Second-order perturbation theory made rigorous: a lower bound on the ²D energy of Hf⁶⁵⁺

In Hf⁶⁵⁺, N = 7 electrons move around a fixed nucleus of charge Z = 72. In atomic units their nonrelativistic Hamiltonian is H = Σ h_i + Σ 1/r_ij, with h = −½∇² − Z/r and the second sum over the 21 pairs. We bound E, the lowest energy with total spin S = 1/2, orbital angular momentum L = 2 and even parity, in the continuum and not just in a basis set. H conserves those and the z components of S and L, so we fix them all. States and levels of H always mean those of this sector. Working is shown rounded, but the final bounds have been verified in interval arithmetic from the exact integrals. Bounds on E are rounded outwards, and the windows between them come from the printed numbers. Some other working uses unrounded values, so its last digits may not match, and a number printed as zero may only be small.

Shells and pairs
The levels of h are −Z²/2n², which is −2592 for the K shell (1s) and −648 for the L shell (2s and 2p). Call everything orthogonal to them external, or X. There h ≥ −Z²/18 = −288.0. The lowest occupation of the shells is K²L⁵, with a one-electron energy of −(13/8)Z² = −8424. Its only ²D term comes from the configuration 1s² 2s 2p⁴. Call it Φ. Here are the hydrogenic pair states ψ, with the mean number of pairs that Φ has in each. The last column is the squared norm of the part of ψ/r₁₂ in which both electrons are external.
pair | number | ⟨r₁₂⟩ | ⟨1/r₁₂⟩ | both external
1s² ¹S | 1 | 0.03038 | 45.00 | 993
1s2s ¹S | 1/2 | 0.08570 | 16.69 | 189
1s2s ³S | 3/2 | 0.08697 | 13.53 | 5.12
1s2p ¹P° | 2 | 0.07095 | 18.71 | 97.9
1s2p ³P° | 6 | 0.07474 | 16.25 | 22.7
2s² ¹S | 0 | 0.1176 | 10.83 | –
2s2p ¹P° | 1 | 0.09342 | 13.78 | 66.5
2s2p ³P° | 3 | 0.1237 | 9.562 | 8.25
2p² ¹S | 1/3 | 0.09489 | 15.61 | 170
2p² ³P | 3 | 0.1003 | 11.81 | 18.7
2p² ¹D | 8/3 | 0.09811 | 13.33 | 66.6
The pairs 2s² ¹S and 2p² ¹S have the same symmetry. The element between them is 0.02622 for r₁₂.

The upper bound
Summed over the pairs, the repulsion is 45.00 + (1/2)·16.69 + (3/2)·13.53 + 2·18.71 + 6·16.25 + 13.78 + 3·9.562 + (1/3)·15.61 + 3·11.81 + (8/3)·13.33 = 327.2, so the hydrogenic state has the energy −8096.8. With Z − q in place of Z in its orbitals, it has −(13/8)(Z² − q²) + 4.545(Z − q). That is least at q = 1.40, and gives E ≤ −8099.9. Hydrogenic orbitals with the separate charges 71.6 for 1s, 70.2 for 2s and 69 for 2p, made orthogonal in order of n, give E ≤ −8102.0.

Floors under the other states
Bazley's inequality says that 1/r₁₂ ≥ Π(Π r₁₂ Π)⁻¹Π for any projector Π on pair states. For each pair we may choose Π according to where the other electrons are, since that commutes with everything that acts on the pair. Take Π to project on the KK, KL or LL pair states, whichever makes the number of K electrons 2. The resulting Hamiltonian conserves the occupation of the shells. With two K electrons, each pair within the K and L shells keeps a repulsion of 1/⟨r₁₂⟩. The exception is 2s² ¹S with 2p² ¹S, whose 2 × 2 matrix has to be inverted. That gives them 9.064 and 11.23, with −2.504 between them. All other pairs keep nothing.

In K²L⁴X, the K and L electrons must have spin 0 or 1. Of such terms, 1s² 2s² 2p² with 1s² 2p⁴ ³P keeps the least repulsion, 32.91 + 11.67 + 3·11.50 + 14.09 + 3·13.38 + 9.064 + 10.70 + 3·8.084 + 9.974 = 187.3 in 1s² 2s² 2p², likewise 202.0 in 1s² 2p⁴, and −1.4 between them. The lower eigenvalue of that matrix is 187.2. In the same way, each other occupation that occurs in the sector has a floor under its energy.
occupation | one-electron energy ≥ | lowest term | repulsion kept | floor
K²L⁴X | −8064.0 | 1s² 2s² 2p² with 1s² 2p⁴ ³P | 187.2 | −7876.8
K²L³X² | −7704.0 | 1s² 2s² 2p with 1s² 2p³ ²P° | 132.4 | −7571.6
KL⁶ | −6480.0 | – | 0 | −6480.0
KL⁵X | −6120.0 | – | 0 | −6120.0
KL⁴X² | −5760.0 | – | 0 | −5760.0
L⁶X | −4176.0 | – | 0 | −4176.0
L⁵X² | −3816.0 | – | 0 | −3816.0
Of the remaining occupations that symmetry doesn't rule out, K²L²X³ has the lowest floor, −7256.4.
Φ itself keeps a repulsion of 260.3, for an energy of −8163.7. So far, then, E ≥ −8163.8.

Treating Φ exactly
We needn't give up any repulsion in Φ. Let μ = ⟨Φ|H|Φ⟩ = −8096.8, and let R = (H − μ)Φ be the residual. Divide the states orthogonal to Φ into parts, such that H is at least the operator that equals μ + g_c on part c, and let w_c be the squared norm of R in that part. For a state aΦ + Σ χ_c, completing the square in each χ_c gives
⟨H − μ + x⟩ ≥ x|a|² + Σ [2 Re(a⟨χ_c|R⟩) + (x + g_c)|χ_c|²] ≥ [x − Σ w_c/(x + g_c)]|a|².
So E ≥ μ − x whenever every x + g_c is positive and x ≥ Σ w_c/(x + g_c). This is the Feshbach–Schur, or Löwdin, bound. Each gap g_c is a floor less μ.

Since Φ is an eigenstate of Σ h_i, R is just the part of (Σ 1/r_ij)Φ that is orthogonal to Φ. Its weight in K²L³X² is 66.5 + 3·8.25 + (1/3)·170 + 3·18.7 + (8/3)·66.6 = 382. Its weight in K²L⁴X can be estimated from the spherical mean Y(r) of the potential that an outer electron feels from the others. The external part of Y times its orbital has a squared norm of ⟨Y²⟩ less the part within K and L, which is 6913 − 6150 = 763 for 2s and 8101 − 7374 = 728 for 2p. That adds up to 3674 over the outer electrons, and with exchange and the other moves it is 3124. Its whole squared norm is the variance σ² = 5594, and the lowest gap is g = 219.9. Temple's inequality would give x = σ²/g = 25.4. Our inequality with a single part needs x(x + 219.9) = 5594, or x = 23.0. But not all of R lies at the lowest floor. With one part for each occupation, x = 14.8:
part | weight w | gap g | w/(x + g)
K²L⁴X | 3124 | 219.9 | 13.3
K²L³X² | 382 | 525.2 | 0.7
KL⁶ | 129 | 1617 | 0.1
KL⁵X | 506 | 1977 | 0.3
KL⁴X² | 434 | 2337 | 0.2
L⁶X | 25.8 | 3921 | 0.0
L⁵X² | 993 | 4281 | 0.2

Step 1
We can divide a part further by the hydrogenic shell n of its external electrons, counting the continuum as n = ∞. Beyond shell n, each has h ≥ −Z²/2(n + 1)². At each step we try separating the next shell wherever we can, as far as n = 4 for one external electron and n = 3 for two.

Fixing the angular momentum l of a lone external electron fixes the parity of the others and limits their L, which can rule out their lowest term. In each part of K²L⁴X that isn't yet divided by l, we try separating the l with the most weight among those that would raise the floor.

The Hamiltonian H′ behind the floors discards D = H − H′ ≥ 0, whose mean in Φ is Δ = 327.2 − 260.3 = 67.0. With P = |Φ⟩⟨Φ|, our bound amounts to dropping (1 − P)D(1 − P). If we drop (1 − τP)D(1 − τP) instead, R is multiplied by τ, and Φ loses (1 − τ)²Δ. Writing s = Σ w_c/(x + g_c), the condition becomes x ≥ (1 − τ)²Δ + τ²s, which at the best τ is x ≥ sΔ/(s + Δ).

Of the seven divisions that we try, we list the best two.
try | x falls by
separate n = 3 in K²L⁴X | 2.9
separate l = 1 in K²L⁴X | 0.3
use the discarded repulsion | 2.6
So we separate n = 3 in K²L⁴X. Then x = 11.9, with:
part | weight w | gap g | w/(x + g)
K²L⁴X with n = 3 for X | 1095 | 219.9 | 4.7
K²L⁴X with n ≥ 4 for X | 2028 | 345.9 | 5.7

Step 2
The floors don't need any repulsion in Φ. So where Π would put a pair's electron back in the L shell to make K²L⁵, we can instead project on pairs with that electron in shell n = 3. The largest eigenvalue of r₁₂ is under 13.62/Z with a K partner and 16.81/Z with an L partner, so that shell's floor in K²L⁴X rises by 72(2/13.62 + 4/16.81) = 27.7. But Φ then keeps only its KK repulsion, so Δ grows to 294.3.

Of the eight divisions that we try, we list the best one.
try | x falls by
separate n = 4 in K²L⁴X | 0.7
let the n = 3 electron of K²L⁴X feel the repulsion | 0.5
use the discarded repulsion | 1.7
So we use the discarded repulsion. Then x = 10.1, with s = 11.9.

Step 3
Of the eight divisions that we try, we list the best three.
try | x falls by
separate l = 1 in K²L⁴X with n = 3 for X | 0.1
separate n = 4 in K²L⁴X | 0.5
separate n = 3 in K²L³X² | 0.1
let the n = 3 electron of K²L⁴X feel the repulsion | −0.8
So we separate n = 4 in K²L⁴X. Then x = 9.6, with:
part | weight w | gap g | w/(x + g)
K²L⁴X with n = 4 for X | 306 | 345.9 | 0.9
K²L⁴X with n ≥ 5 for X | 1723 | 404.2 | 4.2

Step 4
Of the eight divisions that we try, we list the best three.
try | x falls by
separate l = 1 in K²L⁴X with n = 3 for X | 0.1
separate l = 1 in K²L⁴X with n ≥ 5 for X | 0.0
separate n = 3 in K²L³X² | 0.1
let the n = 3 electron of K²L⁴X feel the repulsion | −0.7
We keep a try only if it lowers x by at least 0.2, before rounding. Here none does, so we stop.

The proof
Take x = 9.7. The lowest gap of any state is 219.9, so every x + g_c is positive, and Σ w_c/(x + g_c) = 1095.4/229.63 + 305.66/355.63 + 1722.7/413.95 + 381.57/534.87 + 129.43/1626.5 + 506.41/1986.5 + 434.03/2346.5 + 25.807/3930.5 + 993.17/4290.5 = 11.26. With Δ = 66.97, that makes sΔ/(s + Δ) = 9.64 ≤ x. So E ≥ μ − 9.7, with μ ≥ −8096.8.

Result
−8106.5 ≤ E ≤ −8102.0. The window of 4.5 is 1.4% of the hydrogenic state's repulsion, where Bazley's inequality alone left 61.8. For comparison, we try the hydrogenic states of six other terms, each at its best q. Three come out below our window, and the highest of those is 1s² 2s² 2p³ with 1s² 2p⁵ ²P°. It has a repulsion of 4.401Z, so with q = 1.35 its energy is at most −8110.1. That proves that the lowest ²D state lies at least 3.6 above the lowest ²P° state.